Lowest level of a quantum-well structure with 200 meV barriers

In this cross-section the outer rectangles reach to infinity. The inner columns are 3, 3 and 8 nm wide, and the inner rows, from the top, 4 and 5 nm high.

  1    2   [3]   4    5
  6   [7]  [8]  [9]  10
[11] [12] [13] [14]  15
 16  [17]  18  [19]  20

Brackets mark the well material, with V = 0 and effective mass m = 0.1. Elsewhere V = 200 meV and m = 0.1. Bound the lowest level E of −∇·c∇ + V in the plane, where c = (38.1/m) meV·nm², and its binding energy below the continuum of the quantum wells. Where is the coarse lower bound's slack?

Bounds, including those on the binding energy, are rounded outwards (lower ones down, upper ones up). Gaps and binding energies come from the printed bounds.

In meV and nm, c = 381.0 throughout. Motion along any one column or row costs at least that line's one-dimensional lowest level ε.

line | well widths | ε ≥
column 1, 6, 11, 16 | 5 nm | 59.9
column 2, 7, 12, 17 | unbounded | 0
column 3, 8, 13, 18 | unbounded | 0
column 4, 9, 14, 19 | unbounded | 0
column 5, 10, 15, 20 | no well | 200
row 1, 2, 3, 4, 5 | 3 nm | 101.9
row 6, 7, 8, 9, 10 | 14 nm | 13.3
row 11, 12, 13, 14, 15 | unbounded | 0
row 16, 17, 18, 19, 20 | 3 nm and 8 nm | 31.7

The outermost lines put the continuum's edge between 31.7911 and 31.7912. With ε as the potential along the other axis, and c throughout, the adiabatic bound is E ≥ 11.5 by columns and 20.1 by rows. Hard walls around an 8 nm strip give E ≤ 381.0×π²/64 ≤ 58.8, too high to show binding.

Hersch's method gives each shared border its own number p, and adds p∫ψ² over that border to the energy on one side and −p∫ψ² on the other, which changes nothing in total. Each rectangle then separates into intervals with these Robin coefficients at their ends (c∂ψ/∂n + pψ = 0), and E is at least the lowest rectangle's level. The table gives each interval's two coefficients and its ground state, with rounded constants and coordinates measured within the rectangle, and adds up the exact levels, each rounded down.

rectangle | x ends: ground state | y ends: ground state | level ≥
1 | (open, −200): exp(0.525x) | (−160, open): exp(−0.420y) | 200 − 105.0 − 67.2 = 27.8
2 | (200, −168): sinh(0.435x + 1.2) | (−194, open): exp(−0.509y) | 200 − 72.1 − 98.8 = 29.1
3 | (168, 98): cos(0.439x − 0.79) | (−132, open): exp(−0.346y) | 73.4 − 45.8 = 27.6
4 | (−98, 134): sinh(0.256(8−x) + 0.92) | (−236, open): exp(−0.619y) | 200 − 25.0 − 146.2 = 28.8
5 | (−134, open): exp(−0.352x) | (−218, open): exp(−0.572y) | 200 − 47.2 − 124.8 = 28.0
6 | (open, −202): exp(0.530x) | (−158, 160): sinh(0.415(4−y) + 2.5) | 200 − 107.1 − 65.5 = 27.4
7 | (202, −56): sin(0.189x + 0.34) | (−34, 194): sin(0.194(4−y) + 0.36) | 13.6 + 14.3 = 27.9
8 | (56, 0): cos(0.206(3−x)) | (−30, 132): sin(0.170(4−y) + 0.46) | 16.2 + 11.0 = 27.2
9 | (0, 264): cos(0.167x) | (−34, 236): sin(0.211(4−y) + 0.33) | 10.6 + 16.8 = 27.4
10 | (−264, open): exp(−0.693x) | (−46, 218): sin(0.164(4−y) + 0.28) | 200 − 183.0 + 10.2 = 27.2
11 | (open, −92): exp(0.241x) | (194, 158): cos(0.361y − 0.95) | −22.3 + 49.7 = 27.4
12 | (92, −44): sin(0.112x + 0.43) | (116, 34): cos(0.247y − 0.89) | 4.7 + 23.2 = 27.9
13 | (44, −24): cos(0.0985x − 0.86) | (130, 30): cos(0.249y − 0.94) | 3.6 + 23.6 = 27.2
14 | (24, 264): sin(0.200(8−x) + 0.28) | (32, 34): cos(0.180y − 0.44) | 15.1 + 12.2 = 27.3
15 | (−264, open): exp(−0.693x) | (18, 46): cos(0.174y − 0.26) | 200 − 183.0 + 11.5 = 28.5
16 | (open, −166): exp(0.436x) | (open, −194): exp(0.509y) | 200 − 72.4 − 98.8 = 28.8
17 | (166, 66): cos(0.407x − 0.82) | (open, −116): exp(0.304y) | 63.1 − 35.4 = 27.7
18 | (−66, −196): cosh(0.578x − 0.31) | (open, −130): exp(0.341y) | 200 − 127.2 − 44.4 = 28.4
19 | (196, 254): sin(0.281(8−x) + 0.40) | (open, −32): exp(0.0840y) | 29.9 − 2.7 = 27.2
20 | (−254, open): exp(−0.667x) | (open, −18): exp(0.0472y) | 200 − 169.4 − 0.9 = 29.7

Hence E ≥ 27.2, set by rectangles 8, 10, 13 and 19. Subdividing tightens this. Each row below uses the optimal p on its grid for the lower bound, and Rayleigh–Ritz with piecewise biquadratic functions for the upper one. Those end in exponential tails.

parts per inner side | per open side | numbers p | lower | upper | gap/binding | time
1 | 1 | 31 | 27.49 | 29.93 | 71% | 6 ms
2 | 2 | 142 | 28.06 | 28.61 | 16% | 20 ms
4 | 4 | 604 | 28.277 | 28.375 | 2.9% | 40 ms
8 | 8 | 2488 | 28.338 | 28.362 | 0.70% | 0.2 s
16 | 17 | 10676 | 28.3551 | 28.3610 | 0.17% | 1.9 s

It binds by 3.4301 to 3.4361 meV (the table divides by the first), where the adiabatic bound allows 11.7 and the certificate 4.6.

With undivided rectangles, the best p makes all 20 levels equal, and their Lagrange multipliers act as probabilities. On the best trial state the 20 inequalities have a total slack of 28.3610 − 27.49 ≈ 0.87. The shares, uncertified, are:

rectangle | multiplier | trial probability | slack
14 | 27.7% | 29.6% | 21.4%
19 | 29.5% | 27.7% | 24.9%
9 | 10.5% | 11.5% | 3.6%
13 | 11.0% | 10.6% | 5.1%
8 | 6.1% | 5.9% | 1.5%
12 | 5.4% | 5.2% | 2.2%
7 | 2.6% | 2.4% | 1.7%
11 | 2.0% | 1.7% | 2.3%
18 | 1.4% | 1.6% | 23.3%
17 | 0.8% | 0.9% | 2.0%
3 | 0.8% | 0.7% | 1.4%
4 | 0.5% | 0.5% | 4.5%
20 | 0.6% | 0.5% | 0.2%
6 | 0.3% | 0.3% | 3.0%
16 | 0.2% | 0.2% | 1.9%
2 | 0.2% | 0.2% | 0.8%
the other four together | 0.4% | 0.5% | 0.2%